Partition function of an Ising spin glass on a 2×5 patch of the triangular lattice

Spins σ = ±1 on sites a to j have H = −ΣJσσ′ over 17 bonds.
J = 1: ab, bg, ci, di, dj, ej, fg, gh, hi
J = −1: af, ag, bc, bh, cd, ch, de, ij
Bound ln Z at kT = 2.

Bounds are rounded outwards (lower ones down, upper ones up), and the gaps between them come from the printed numbers.

As a trial state, keep only the tree ab, af, bc, cd, ej, fg, gh, hi, ij. Correlations multiply along it, with t = tanh(1/2) = 0.4621, so the other bonds' J⟨σσ⟩ are: ag via f, t²; bg via af, −t³; bh via afg, t⁴; ch via bafg, −t⁵; ci via bafgh, t⁶; de via cbafghij, −t⁹; di via cbafgh, −t⁷; dj via cbafghi, t⁸. Gibbs–Bogoliubov adds (t² − t³ + t⁴ − t⁵ + t⁶ − t⁷ + t⁸ − t⁹)/T to 10 ln 2 + 9 ln cosh(1/2), so ln Z ≥ 8.085. Retuning the tree's correlations gives 8.117, with fg moving most, to 0.63.

If a random tree contains each bond with probability ρ, then H is the mean of tree models with couplings J/ρ, and convexity bounds ln Z from above. With the two trees
ag, bh, cd, ch, ci, dj, ej, fg, gh
ab, af, bc, bg, cd, de, di, hi, ij
equally likely, ln Z ≤ 10 ln 2 + 8 ln cosh(1) + ln cosh(1/2) ≤ 10.522. Over all 2,584 spanning trees, ρ is the effective resistance: 17/38 on ch; about 0.45 on bh, ci, bg, di; 305/646 on ag, dj; about 0.55 on bc, hi; 179/323 on cd, gh; about 0.56 on ab, ij; about 0.62 on af, de, ej, fg. The unrounded values give 10.490.

Any n sites can hold Σρ ≤ n − 1, and within that limit the best ρ evens out |J|/ρ. The densest part is the whole graph, with Σ|J| = 17 for nine tree bonds. So ln Z ≤ 10 ln 2 + 9 ln cosh(17/18) ≤ 10.461, whatever the signs.

Splitting Z by the relative signs of some spins merges them into one, which feels the sum of their fields. Each line bounds one branch's ln Z with its own best ρ, after any constant ΣJσσ′/T among the merged spins.
c = h: field −2b − d + g + 2i; −1/2 + 9 ln 2 + 8 ln cosh(1) ≤ 9.209
c = −h: field −d − g; 1/2 + 9 ln 2 + 6 ln cosh(5/6) + 2 ln cosh(1/2) ≤ 8.858
c = h = b: field a − d + 2g + 2i; −3/2 + 8 ln 2 + 7 ln cosh(1) ≤ 7.0817
c = h = −b: field −a − d + 2i; 1/2 + 8 ln 2 + 4 ln cosh(1) + 2 ln cosh(3/4) + ln cosh(1/2) ≤ 8.4170
c = −h = b: field a − d; 1/2 + 8 ln 2 + 3 ln cosh(5/6) + 2 ln cosh(3/4) + 2 ln cosh(1/2) ≤ 7.7416
c = −h = −b: field −a − d − 2g; 1/2 + 8 ln 2 + 3 ln cosh(1) + 3 ln cosh(5/6) + ln cosh(1/2) ≤ 8.4063
c = h = b = i: field a + 2g − j; −1/2 + 7 ln 2 + 3 ln cosh(1) + 2 ln cosh(3/4) + ln cosh(1/2) ≤ 6.2901
c = h = b = −i: field a − 2d + 2g + j; −5/2 + 7 ln 2 + 6 ln cosh(1) ≤ 4.9548
c = h = −b = i: field −a − j; 3/2 + 7 ln 2 + 4 ln cosh(3/4) + 2 ln cosh(1/2) ≤ 7.6254
c = h = −b = −i: field −a − 2d + j; −1/2 + 7 ln 2 + 3 ln cosh(1) + 2 ln cosh(3/4) + ln cosh(1/2) ≤ 6.2901
c = −h = b = i: field a − j; 1/2 + 7 ln 2 + 4 ln cosh(3/4) + 2 ln cosh(1/2) ≤ 6.6254
c = −h = b = −i: field a − 2d + j; 1/2 + 7 ln 2 + 3 ln cosh(1) + 2 ln cosh(3/4) + ln cosh(1/2) ≤ 7.2901
c = −h = −b = i: field −a − 2g − j; 1/2 + 7 ln 2 + 3 ln cosh(1) + 2 ln cosh(3/4) + ln cosh(1/2) ≤ 7.2901
c = −h = −b = −i: field −a − 2d − 2g + j; 1/2 + 7 ln 2 + 6 ln cosh(1) ≤ 7.9548
The table sums Z over these branches and those of further splits, giving each its own retuned tree for the lower bound. The spins are picked greedily for the upper bound, in an untimed search. Gaps are relative to ln Z − 10 ln 2, which by enumeration is 1.575.
spins merged | ln Z ≥ | ln Z ≤ | gap | time
ch | 8.272 | 9.742 | 93% | 0.08 s
chb | 8.327 | 9.433 | 70% | 0.1 s
chbi | 8.375 | 9.191 | 52% | 0.3 s
chbid | 8.430 | 8.935 | 32% | 0.4 s
chbidg | 8.473 | 8.690 | 14% | 0.5 s
chbidge | 8.495 | 8.527 | 2.0% | 0.6 s

Of eight rings of 3 bonds, abg, bch, bgh, cdi, chi, dej and dij are frustrated; of seven rings of 4 bonds, abgf is frustrated. Enumeration gives the levels −9 (×10), −7 (×42), −5 (×110), −3 (×186), … and ln Z = 8.506. Bethe's choice ρ = 1 gives 8.973, which the bounds already show to be too high. At other temperatures, without branching, ln Z is bounded as follows.
T | tree ≥ | exact | reweighted ≤
8 | 7.00 | 7.05 | 7.19
4 | 7.22 | 7.38 | 7.90
1 | 11.33 | 11.90 | 17.90
1/2 | 19.61 | 20.38 | 34.70